Density-matrix bounds for HSiPH⁻ as the Si–P bond stretches, (6e, 6o)

The model geometry is planar Cs, with these bond lengths in Å: Si–P 2.15; Si–H1 1.56; P–H2 1.45. Angles: H1–Si–P 94°, H2–P–Si 95°. Dihedral: H1–Si–P–H2 180°. From there Si–P is set to r = 1.8, 2.15, 2.6, 3.1, 3.7, 4.3 and 5.4 Å, the pieces moving rigidly. At each point H is the Coulomb Hamiltonian of 6 electrons in the 6 natural orbitals of a ¹A′ CASSCF/def2-SVP solution, with 13 inner orbitals (11 a′, 2 a″) kept full. This finite model is defined by its integrals in double precision, and its lower bounds say nothing about the continuum.

Orbitals at 2.15 Å (Cs labels; main atomic weights):
1 (a′): σ(Si–P, P–H2); P 3p 49%, H2 1s 33%
2 (a′): σ(Si–P, P–H2); P 3p 51%, Si 3p 25%
3 (a″): π(Si–P); P 3p 66%, Si 3p 33%
4 (a″): π*(Si–P); Si 3p 64%, P 3p 34%
5 (a′): σ*(Si–P); Si 3p 40%, P 3p 38%
6 (a′): σ*(P–H2); H2 1s 41%, P 3p 37%

E(r) is H's lowest singlet eigenvalue, in millihartree (mEh) from −630.601 hartree. The correlation energy will mean its depth below the restricted Hartree–Fock solution of H that is reached from Φ, the closed-shell determinant of these orbitals with most weight in that state. How do the lower bounds hold up along this path, and do MP2 or coupled cluster fall below them?

Energy bounds are rounded outwards (lower ones down, upper ones up), and MP2, CCSD and CCSD(T) energies towards E. The bounds' gaps, and the percentages that follow, come from the printed numbers.

⟨H⟩ is linear in the one- and two-electron density matrices (the moments), so its minimum under conditions that every state obeys is a lower bound, here certified in interval arithmetic. The minimizing moments are called the optimum. With annihilators a, occupations n = a†a and their total N, ⟨B†B⟩ ≥ 0 for any linear combination B of monomials aa (D), a†a† (Q) or a†a (G). For aaa (T1) or a†aa (T2), the three-electron terms cancel in ⟨B†B + BB†⟩ ≥ 0. The moments are spin-invariant, and obey the sum rules ⟨X(N − 6)⟩ = ⟨XS_z⟩ = 0 for X = 1 or a†a.

Full CI gives the trial state Ψ (¹A′), which is numerically exact, so the gaps below are the lower bounds' own slack.
r | natural occupations | weight of Φ | correlation energy | E ≤
1.8 Å | 1.98 1.97 1.97 0.04 0.03 0.02 | 0.96 | 43.7 | 18.231
2.15 Å | 1.98 1.97 1.92 0.08 0.03 0.02 | 0.94 | 52.3 | −52.775
2.6 Å | 1.97 1.94 1.81 0.19 0.06 0.03 | 0.87 | 73.5 | −28.185
3.1 Å | 1.97 1.88 1.57 0.43 0.12 0.03 | 0.73 | 97.0 | 13.584
3.7 Å | 1.97 1.76 1.26 0.74 0.24 0.03 | 0.54 | 109 | 45.04
4.3 Å | 1.97 1.52 1.10 0.90 0.48 0.03 | 0.38 | 149 | 61.15
5.4 Å | 1.97 1.14 1.02 0.98 0.86 0.03 | 0.23 | 147 | 70.06

Lower bounds, with each gap as a share of the correlation energy:
r | DQ | DQG | DQG+T1 | DQG+T1+T2
1.8 Å | −83.2 (232%) | 13.88 (10%) | 17.504 (1.7%) | 18.182 (0.11%)
2.15 Å | −176.8 (237%) | −55.80 (5.8%) | −53.521 (1.4%) | −52.880 (0.20%)
2.6 Å | −223.2 (265%) | −33.37 (7.1%) | −30.102 (2.6%) | −28.610 (0.58%)
3.1 Å | −263 (285%) | 5.41 (8.4%) | 9.66 (4.0%) | 12.362 (1.3%)
3.7 Å | −313 (328%) | 34.38 (9.8%) | 38.62 (5.9%) | 41.83 (2.9%)
4.3 Å | −365 (286%) | 47.28 (9.3%) | 50.53 (7.1%) | 52.67 (5.7%)
5.4 Å | −424 (336%) | 52.61 (12%) | 54.04 (11%) | 54.46 (11%)
mean seconds | 0.02 | 0.05 | 0.08 | 0.4

Next is the DQG optimum, uncertified. An eigenvalue is the least value of a condition's mean square over B with coefficients of norm 1 (– if above −10⁻⁵).
r | DQG gap | largest difference from Ψ's occupations | T1 eigenvalue | T2 eigenvalue | gap closed by T1
1.8 Å | 4.351 | 0.0047 | −0.0058 | −0.0092 | 83%
2.15 Å | 3.025 | 0.0078 | −0.0043 | −0.0062 | 75%
2.6 Å | 5.185 | 0.015 | −0.0093 | −0.016 | 63%
3.1 Å | 8.174 | 0.028 | −0.020 | −0.031 | 52%
3.7 Å | 10.66 | 0.066 | −0.035 | −0.055 | 40%
4.3 Å | 13.87 | 0.097 | −0.040 | −0.066 | 23%
5.4 Å | 17.45 | 0.048 | −0.050 | −0.086 | 8.2%

At 2.15 Å, Ψ has the leading weights |222000⟩ 0.937, |220200⟩ 0.031, |211110⟩ 0.0096 (digits are occupations of that point's natural orbitals, in order). The DQG optimum violates T2, for example on orbitals 1, 2 [σ(Si–P, P–H2)], 5 [σ*(Si–P)] and 6 [σ*(P–H2)]. Take B₁ = a†₅↓a₆↑a₂↓ and B₂ = a†₆↓a₆↑a₁↓ (braces are anticommutators).
rounded mean of | Ψ | DQG
{B₁†, B₁} = n₂↓(1−n₅↓)n₆↑ + (1−n₂↓)n₅↓(1−n₆↑) = n₅↓ − n₂↓n₅↓ + n₂↓n₆↑ − n₅↓n₆↑ | 0.0161 | 0.0157
{B₂†, B₂} = n₁↓n₆↑(1−n₆↓) + (1−n₁↓)(1−n₆↑)n₆↓ | 0.0032 | 0.0012
{B₁†, B₂} = −[n₆↑ + (1−n₆↑)]a†₂↓a†₆↓a₅↓a₁↓ = −a†₂↓a†₆↓a₅↓a₁↓ | −0.0056 | −0.0066
In the last column the cross term's size exceeds the Cauchy–Schwarz limit √(0.0157×0.0012) = 0.0043. For B = B₁ + 2B₂, ⟨B†B + BB†⟩ = 0.0157 + 4×0.0012 − 4×0.0066 = −0.0059, against 0.0065 in Ψ. Alone, this 2×2 block gives E ≥ −55.69, closing 3.6% of the gap.

That optimum also violates T1, for example on orbitals 1, 2 [σ(Si–P, P–H2)] and 6 [σ*(P–H2)]. For B = a₆↓a₂↑a₁↑, {B†, B} = n₁↑n₂↑n₆↓ + (1−n₁↑)(1−n₂↑)(1−n₆↓) = 1 − n₁↑ − n₂↑ − n₆↓ + n₁↑n₂↑ + n₁↑n₆↓ + n₂↑n₆↓ has the mean 0.0009 in Ψ, but −0.0009 in that optimum. Alone, this inequality gives E ≥ −55.78, closing 0.7% of the gap.

At 5.4 Å, where the DQG gap is largest in mEh, Ψ has the leading weights |211110⟩ 0.238, |222000⟩ 0.226, |220200⟩ 0.216. The DQG optimum violates T2, for example on orbitals 2 [σ(Si–P)], 3 [π(Si–P)], 4 [π*(Si–P)] and 5 [σ*(Si–P)]. Take B₁ = a†₂↓a₃↓a₃↑ and B₂ = a†₅↑a₄↑a₃↑.
rounded mean of | Ψ | DQG
{B₁†, B₁} = (1−n₂↓)n₃↑n₃↓ + n₂↓(1−n₃↑)(1−n₃↓) = n₂↓ − n₂↓n₃↑ − n₂↓n₃↓ + n₃↑n₃↓ | 0.377 | 0.379
{B₂†, B₂} = n₃↑n₄↑(1−n₅↑) + (1−n₃↑)(1−n₄↑)n₅↑ | 0.161 | 0.010
{B₁†, B₂} = [n₃↑ + (1−n₃↑)]a†₃↓a†₅↑a₄↑a₂↓ = a†₃↓a†₅↑a₄↑a₂↓ | −0.246 | −0.122
In the last column the cross term's size exceeds the Cauchy–Schwarz limit √(0.379×0.010) = 0.062. For B = B₁ + 3B₂, ⟨B†B + BB†⟩ = 0.379 + 9×0.010 − 6×0.122 = −0.263, against 0.350 in Ψ. Alone, this 2×2 block gives E ≥ 52.66, closing 0.3% of the gap.

That optimum also violates T1, for example on orbitals 2 [σ(Si–P)], 3 [π(Si–P)], 4 [π*(Si–P)] and 5 [σ*(Si–P)]. Take B₁ = a₅↑a₃↓a₃↑ and B₂ = a₄↑a₃↑a₂↓.
rounded mean of | Ψ | DQG
{B₁†, B₁} = n₃↑n₃↓n₅↑ + (1−n₃↑)(1−n₃↓)(1−n₅↑) = 1 − n₃↑ − n₃↓ − n₅↑ + n₃↑n₃↓ + n₃↑n₅↑ + n₃↓n₅↑ | 0.377 | 0.378
{B₂†, B₂} = n₂↓n₃↑n₄↑ + (1−n₂↓)(1−n₃↑)(1−n₄↑) | 0.161 | 0.011
{B₁†, B₂} = −[n₃↑ + (1−n₃↑)]a†₃↓a†₅↑a₄↑a₂↓ = −a†₃↓a†₅↑a₄↑a₂↓ | 0.246 | 0.122
In the last column the cross term's size exceeds the Cauchy–Schwarz limit √(0.378×0.011) = 0.064. For B = B₁ − 3B₂, ⟨B†B + BB†⟩ = 0.378 + 9×0.011 − 6×0.122 = −0.255, against 0.350 in Ψ. Alone, this 2×2 block gives E ≥ 52.65, closing 0.2% of the gap.

MP2, CCSD (iterated from the CISD amplitudes) and CCSD(T) are floating-point values for the same H, on the restricted Hartree–Fock solution that Φ relaxes to. A value below a lower bound is marked with the first rung that shows it. A – means that the method was not run, the reference being too poor, or did not converge. Unmarked values lie above E.
r | HOMO–LUMO gap (hartree) | MP2 | CCSD | CCSD(T)
1.8 Å | 0.59 | 30.3 | 18.366 | 18.305
2.15 Å | 0.39 | −37.7 | −52.24 | −52.54
2.6 Å | 0.29 | −4.9 | −25.2 | −27.76
3.1 Å | 0.24 | 74.8 | 23.9 | −6.4 < DQG
3.7 Å | 0.24 | 132.8 | – | –
4.3 Å | 0.13 | 181.2 | 67.9 | −22.8 < DQG
5.4 Å | 0.10 | 197.7 | – | –
CCSD(T) is below this H's exact energy at 3.1 Å and 4.3 Å, at 4.3 Å by at least 52.67 − (−22.8) = 75.47 mEh (51% of the correlation energy).

One point's lower bound and another's upper bound enclose E(5.4 Å) − E(2.15 Å), which the trial energies put at 122.835.
conditions | at least | at most | width over that
DQG | 52.61 − (−52.775) = 105.385 | 70.06 − (−55.80) = 125.86 | 17%
DQG+T1 | 54.04 − (−52.775) = 106.815 | 70.06 − (−53.521) = 123.581 | 14%
DQG+T1+T2 | 54.46 − (−52.775) = 107.235 | 70.06 − (−52.880) = 122.94 | 13%
DQG proves that 2.15 Å is the lowest of these points in this orbital space, whereas DQ cannot rule out 1.8 Å, 2.6 Å, 3.1 Å, 3.7 Å, 4.3 Å or 5.4 Å.